Lehmann's bounds on two ¹Σ⁺ levels of two electrons on charges 3/2 and 1/2 at R = 4 bohr

Two electrons move in the continuum around fixed point charges: X(1) and X(2) are a distance R apart, where R = 4. In atomic units Ĥ = h₁ + h₂ + 1/r₁₂, with h = −∇²/2 − (3/2)/r_X(1) − (1/2)/r_X(2). Energies omit the Coulomb energy among the centres, (3/4)/4 = 0.1875. The point group is C∞v, of whose rotations about the z axis only multiples of 45° are used to sort the states. In the sector ¹Σ⁺ (totally symmetric), the levels are E₀ ≤ E₁ ≤ …, with each multiplet counted once. Enclose the lowest few together.

Energy bounds are rounded outwards (lower ones and ρ down, upper ones up), and certified gaps are rounded up. The height above E₀ and its percentage come from the printed bounds.

The states of h below −0.099 are counted by the eigenvalues above 1 of its Birman–Schwinger kernel. Expanding that in 1300 Sturmians, with a bound on the rest, shows that eigenvalue number 31 is at most 0.951, so there are only 30: 10×σ + 6×π + 3×δ + φ. Gaussian orbitals |i⟩ approximate those, and 6×σ + 3×π + δ more allow for correlation. Bounds on their residuals prove h ≥ Σ eᵢ|i⟩⟨i| − 0.099(1 − P), where P projects on all 44. These are the main ones used below, with their radius about the centre of charge, their mean inverse distance from each kind of centre (which shows where they sit) and their e:

orbital | √⟨r²⟩ | ⟨1/r_X(1)⟩ | ⟨1/r_X(2)⟩ | e
1σ | 1.51 | 1.50 | 0.25 | −1.2509
2σ | 3.18 | 0.35 | 0.56 | −0.5007
3σ | 4.40 | 0.39 | 0.17 | −0.3634
4σ | 4.7 | 0.29 | 0.37 | −0.2711
5σ | 7.0 | 0.18 | 0.22 | −0.2176
6σ | 8.9 | 0.18 | 0.11 | −0.1764
7σ | 9.9 | 0.15 | 0.17 | −0.1428

Without repulsion a configuration has its bare energy, the sum of its e. A state with an electron outside P is only known to lie above −1.2509 − 0.099 = −1.3499, a ceiling on every bound from these orbitals. Bazley's projection restores part of the repulsion: by Cauchy–Schwarz, 1/r₁₂ is at least the operator that is (Q r₁₂ Q)⁻¹ on a set Q of configurations and 0 elsewhere, so that replacement lowers every level.

Alone in Q, a configuration is lifted by 1/⟨r₁₂⟩, which is less than its true ⟨1/r₁₂⟩, while the others stay at their bare energies. The lowest few are:

sector | configuration | bare | ⟨r₁₂⟩ | bare + 1/⟨r₁₂⟩ | ⟨1/r₁₂⟩
¹Σ⁺ | (1σ)² | −1.2509 − 1.2509 = −2.5018 | 1.460 | −1.82 | 0.937
¹Σ⁺ | 1σ 2σ | −1.2509 − 0.5007 = −1.7516 | 3.673 | −1.48 | 0.355
¹Σ⁺ | 1σ 3σ | −1.2509 − 0.3634 = −1.6143 | 3.705 | −1.34 | 0.378
¹Σ⁺ | 1σ 4σ | −1.2509 − 0.2711 = −1.5220 | 4.753 | −1.31 | 0.296
¹Σ⁺ | 1σ 5σ | −1.2509 − 0.2176 = −1.4685 | 7.001 | −1.33 | 0.182
¹Σ⁺ | 1σ 6σ | −1.2509 − 0.1764 = −1.4273 | 7.928 | −1.30 | 0.179
¹Σ⁺ | 1σ 7σ | −1.2509 − 0.1428 = −1.3937 | 9.636 | −1.29 | 0.145

That projection supplies a ρ ≤ Eₙ. Take the lowest n Ritz functions ψ of K correlated Gaussians, with upper bounds λ and residuals r = (Ĥ − λ)ψ. If their matrix of (Ĥ − x)(Ĥ − ρ) has k negative eigenvalues, then at least k levels lie between x and ρ, so Eₙ₋ₖ > x. That is Lehmann's bound. Even with half its kinetic energy, h is certified to stay above −2.5. So with T the electrons' kinetic energy and any s > 0, Ĥ + c ≥ (T + s)/2 for c = 5 + s/2. Dividing the product by Ĥ + c gives a weighted bound, in which (ρ + c)μ takes the place of ‖r‖² when x is near λ, for a certified μ ≥ 2⟨r|(T + s)⁻¹|r⟩. For comparison, "one by one" estimates the gap from applying that to single functions from the top down, each taking as its ρ the better of the result for the level above and Bazley's bound on it.

¹Σ⁺ has 16·17/2 (σ⊗σ) + 9·10/2 (π⊗π) + 4·5/2 (δ⊗δ) + 1·2/2 (φ⊗φ) = 192 configurations. With Q made from the lowest orbitals:

orbitals | size of Q | E₀ ≥ | E₁ ≥ | E₂ ≥
1 | 1 | −1.8171 | −1.7516 | −1.6143
2 | 3 | −1.8150 | −1.6143 | −1.5220
4 | 4 | −1.8134 | −1.6143 | −1.5220
5 | 7 | −1.8070 | −1.5220 | −1.4685
8 | 13 | −1.8053 | −1.4712 | −1.4685
13 | 22 | −1.8040 | −1.4709 | −1.4273
18 | 47 | −1.8019 | −1.4706 | −1.3737
30 | 83 | −1.8006 | −1.4701 | −1.3528
37 | 134 | −1.7895 | −1.4670 | −1.3519
44 | 192 | −1.7462 | −1.4616 | ceiling

Take n = 2, ρ = −1.35, s = 2 and c = 6. In brackets is each Ritz value's gap to its weighted lower bound, with both rounded outwards:

K | λ₀ | λ₁ | seconds
8 | −1.701 (0.826) | −1.439 (0.631) | 0.4
16 | −1.717 (0.089) | −1.4520 (0.3229) | 0.8
32 | −1.719 (0.012) | −1.4567 (0.0497) | 1.9
64 | −1.7197 (0.0013) | −1.4572 (0.0060) | 4.3
128 | −1.719788 (0.000091) | −1.45734 (0.00049) | 12
256 | −1.7197914 (0.0000089) | −1.457353 (0.000064) | 39

At K = 256, the certified gaps compare with the estimates from the matrix's diagonal alone:

level | ‖r‖²/(ρ − λ) | unweighted gap | μ(ρ + c)/(ρ − λ) | weighted gap | one by one
E₀ | 0.0241/0.3697914 ≈ 0.065 | 0.066 | 7.00×10⁻⁷·4.65/0.3697914 ≈ 8.8×10⁻⁶ | 0.0000089 | 1.2×10⁻⁵
E₁ | 0.0234/0.107353 ≈ 0.22 | 0.22 | 1.45×10⁻⁶·4.65/0.107353 ≈ 6.3×10⁻⁵ | 0.000064 | 6.3×10⁻⁵

level | leading configurations (uncertified) | best enclosure | height above E₀
E₀ | (1σ)² 84%, 1σ 2σ 6% | [−1.7198003, −1.7197914] | —
E₁ | 1σ 2σ 73%, 1σ 4σ 14% | [−1.457417, −1.457353] | [0.2623744, 0.2624473] (±0.014%)